Free energy of the Ising model with couplings of both signs on the edge-decorated honeycomb lattice with two types of bond

The infinite edge-decorated honeycomb lattice has sites A to E in each cell (x,y). With a bare letter meaning cell 0, the bonds of type 1 are the translates of A–B, A–C and A–E(0,−1); those of type 2 are the translates of B–D(−1,0), C–D and D–E. Each site has a spin + or −, and δᵢⱼ is 1 for equal spins and 0 otherwise. The Boltzmann weight has a factor (1/4)^δᵢⱼ for each bond of type 1 and 8^δᵢⱼ for each bond of type 2. Up to a shift of the energy's zero, that is H = −ΣJσᵢσⱼ with βJ₁ = −0.693 and βJ₂ = 1.040. Z sums these weights on a box of N sites with free boundaries. Bound p = lim (ln Z)/N, which is −βf per site.

Bounds are rounded outwards (lower ones down, upper ones up). Gaps and percentages come from the printed numbers.

Give the states +, − independent probabilities (45/46, 1/46) on A; (1/29, 28/29) on B, C and E; (1/260, 259/260) on D. By Gibbs–Bogoliubov, p is at least any state's entropy plus its mean log weight, here 0.11599 + 0.03283 ln(1/4) + 0.57716 ln 8, so p ≥ 1.2706.

Order the sites by y, then x, then letter, and write the weight as a product of one factor W per site, which depends on that site and on a few earlier ones, its shield. Summing over the last site turns its W into a number R(shield), and so on backwards, so each site multiplies Z by between min R and max R. Moving a positive factor from some sites in one W to their translates in another leaves p unchanged, and can make R more even. Each site is numbered 0, and its shield 1, 2, … is the first k of its list, but always includes those before the semicolon, with which it interacts.
A: E(0,−1); D(−1,0), E(1,−1), E(−1,0), E(2,−1), E(−2,0), E(3,−1), E(−3,0), E(4,−1), E(−4,0)
B: A, D(−1,0);
C: A; E(1,−1), E(−1,0), E(2,−1), E(−2,0), E(3,−1), E(−3,0), E(4,−1), E(−4,0), E(5,−1)
D: C; E(1,−1), E(−1,0), E(2,−1), E(−2,0), E(3,−1), E(−3,0), E(4,−1), E(−4,0), E(5,−1)
E: D; E(−1,0), E(2,−1), E(1,−1), E(−2,0), E(3,−1), E(−3,0), E(4,−1), E(−4,0), E(5,−1)
Shield states are listed up to reversing all spins.

With nothing moved, only the sites that interact with site 0 matter.
A: W = (1/4)^δ₀₁, and R = 1/4 + 1 = 5/4 always.
B: W = (1/4)^δ₀₁ · 8^δ₀₂, so R(++) = 2 + 1 = 3, R(+−) = 1/4 + 8 = 33/4.
C: W = (1/4)^δ₀₁, and R = 1/4 + 1 = 5/4 always.
D: W = 8^δ₀₁, and R = 8 + 1 = 9 always.
E: W = 8^δ₀₁, and R = 8 + 1 = 9 always.
Hence 5/4 × 3 × 5/4 × 9 × 9 ≤ e^(5p) ≤ 5/4 × 33/4 × 5/4 × 9 × 9, and 1.187 ≤ p ≤ 1.391.

At k = 2, move factors from 1,2 of A to 2,0 of D; 1,2 of B to 0,2 of A and 1,2 of D to 0,2 of C.
A: W = (1/4)^δ₀₁ · (9/16)^δ₁₂ · (4/11)^δ₀₂, and R = 9/176 + 9/16 = 27/44 always.
B: W = (1/4)^δ₀₁ · 8^δ₀₂ · (11/4)^δ₁₂, and R = 11/2 + 11/4 = 33/4 always.
C: W = (1/4)^δ₀₁ · (11/7)^δ₀₂, so R(++) = 11/28 + 1 = 39/28, R(+−) = 1/4 + 11/7 = 51/28.
D: W = 8^δ₀₁ · (16/9)^δ₀₂ · (7/11)^δ₁₂, so R(++) = 896/99 + 7/11 = 959/99, R(+−) = 8 + 16/9 = 88/9.
E: W = 8^δ₀₁, and R = 8 + 1 = 9 always.
Hence 27/44 × 33/4 × 39/28 × 959/99 × 9 ≤ e^(5p) ≤ 27/44 × 33/4 × 51/28 × 88/9 × 9, and 1.284 ≤ p ≤ 1.340.

At k = 3, move factors from 1,2 of A to 2,0 of D; 1,3 of A to 2,0 of E; 1,2 of B to 0,2 of A; 1,2 of C to 0,3 of A; 1,2 of D to 0,2 of C; 1,3 of D to 0,3 of C and 1,2 of E to 0,3 of D.
A: W = (1/4)^δ₀₁ · (9/16)^δ₁₂ · (15/17)^δ₁₃ · (4/11)^δ₀₂ · (7/9)^δ₀₃, so R(+++) = 105/2992 + 135/272 = 795/1496, R(++−) = 9/176 + 7/16 = 43/88, R(+−+) = 35/204 + 60/187 = 65/132, R(+−−) = 1/4 + 28/99 = 211/396.
B: W = (1/4)^δ₀₁ · 8^δ₀₂ · (11/4)^δ₁₂, and R = 11/2 + 11/4 = 33/4 always.
C: W = (1/4)^δ₀₁ · (9/7)^δ₁₂ · (14/9)^δ₀₂ · (14/13)^δ₀₃, so R(+++) = 7/13 + 9/7 = 166/91, R(++−) = 1/2 + 18/13 = 49/26, R(+−+) = 7/26 + 14/9 = 427/234, R(+−−) = 1/4 + 196/117 = 901/468.
D: W = 8^δ₀₁ · (16/9)^δ₀₂ · (9/14)^δ₁₂ · (13/14)^δ₁₃ · (11/10)^δ₀₃, so R(+++) = 2288/245 + 117/196 = 1391/140, R(++−) = 64/7 + 99/140 = 197/20, R(+−+) = 286/35 + 104/63 = 442/45, R(+−−) = 8 + 88/45 = 448/45.
E: W = 8^δ₀₁ · (17/15)^δ₀₂ · (10/11)^δ₁₂, so R(+++) = R(++−) = 272/33 + 10/11 = 302/33, R(+−+) = R(+−−) = 8 + 17/15 = 137/15.
Hence 43/88 × 33/4 × 166/91 × 442/45 × 137/15 ≤ e^(5p) ≤ 211/396 × 33/4 × 901/468 × 448/45 × 302/33, and 1.298 ≤ p ≤ 1.330.

At k = 4, move factors from 1,2 of A to 2,0 of D; 2,3 of A to 0,4 of D; 1,3 of A to 2,0 of E; 1,2 of B to 0,2 of A; 1,2 of C to 0,3 of A; 1,2 of D to 0,2 of C; 1,3 of D to 0,3 of C; 1,4 of D to 0,4 of C and 1,2 of E to 0,3 of D.
A: W = (1/4)^δ₀₁ · (13/23)^δ₁₂ · (25/27)^δ₂₃ · (23/26)^δ₁₃ · (4/11)^δ₀₂ · (11/14)^δ₀₃, so R(++−+) = R(++−−) = 0.0514 + 0.4441 = 0.4955, R(+−++) = R(+−+−) = 0.17376 + 0.32168 ≈ 0.4954, and otherwise R = 0.4960.
B: W = (1/4)^δ₀₁ · 8^δ₀₂ · (11/4)^δ₁₂, and R = 11/2 + 11/4 = 33/4 always.
C: W = (1/4)^δ₀₁ · (14/11)^δ₁₂ · (17/11)^δ₀₂ · (29/27)^δ₀₃ · (35/33)^δ₀₄, so R(++++) = 1.833, R(+++−) = 1.878, R(++−+) = 1.889, R(++−−) = 1.942, R(+−++) = 0.285 + 1.545 = 1.830, R(+−+−) = 1.908, R(+−−+) = 1.925, R(+−−−) = 0.250 + 1.761 = 2.011.
D: W = 8^δ₀₁ · (23/13)^δ₀₂ · (27/25)^δ₀₄ · (11/17)^δ₁₂ · (27/29)^δ₁₃ · (33/35)^δ₁₄ · (11/10)^δ₀₃, so R(++++) = 9.55 + 0.57 = 10.12, R(+++−) = 10.03, R(++−+) = 9.997, R(++−−) = 9.927, R(+−++) = 8.343 + 1.553 = 9.896, R(+−+−) = 9.972, R(+−−+) = 9.981, R(+−−−) = 10.10.
E: W = 8^δ₀₁ · (26/23)^δ₀₂ · (10/11)^δ₁₂, and R = 2080/253 + 10/11 = 210/23 always.
Hence, rounding outwards, 0.4954 × 33/4 × 1.830 × 9.896 × 210/23 ≤ e^(5p) ≤ 0.4961 × 33/4 × 2.011 × 10.12 × 210/23, and 1.303 ≤ p ≤ 1.327.

Next, arbitrary moved factors are optimized for each side separately, the lower one by a local search. The upper bound is then the Markov entropy decomposition, which replaces the entropy per site by that of a site given its shield. Gaps are relative to Δ = p − 0.9011, the gain over uniformly random states, which is 0.415 at the midpoint of the best bounds.
k | shield states | p ≥ | p ≤ | gap/Δ | time
1 | 6 | 1.292 | 1.391 | 24% | 0.09 s
2 | 10 | 1.304 | 1.339 | 8.4% | 0.1 s
3 | 18 | 1.307 | 1.327 | 4.8% | 0.2 s
4 | 34 | 1.3116 | 1.3204 | 2.1% | 0.1 s
6 | 130 | 1.3147 | 1.3172 | 0.60% | 0.3 s
8 | 514 | 1.31557 | 1.31637 | 0.19% | 2 s
10 | 2,050 | 1.31583 | 1.31612 | 0.070% | 9 s

The Bethe approximation, 1.3136, lies 0.54% of Δ below the best lower bound. At k = 8, the upper bound is 1.391 with nothing moved, no better with one-site factors, 1.31675 with pairs, no better with triples and 1.31637 with four-site factors, as with all factors.

The local distribution that attains the k = 10 upper bound has, uncertified, ⟨δᵢⱼ⟩ = 0.184 on type 1 and ⟨δᵢⱼ⟩ = 0.896 on type 2, against 0.055 and 0.962 in the product state. With the weight 8^(δᵢⱼ) changed to w^(δᵢⱼ), the bounds on p are these.
w | product state ≥ | k = 8 ≥ | k = 8 ≤
3 | 0.725 | 0.8271777 | 0.8271876
5 | 1.001 | 1.07111 | 1.07128
6 | 1.105 | 1.16400 | 1.16434
8 | 1.270 | 1.31557 | 1.31637
10 | 1.400 | 1.4366 | 1.4380
15 | 1.638 | 1.6626 | 1.6655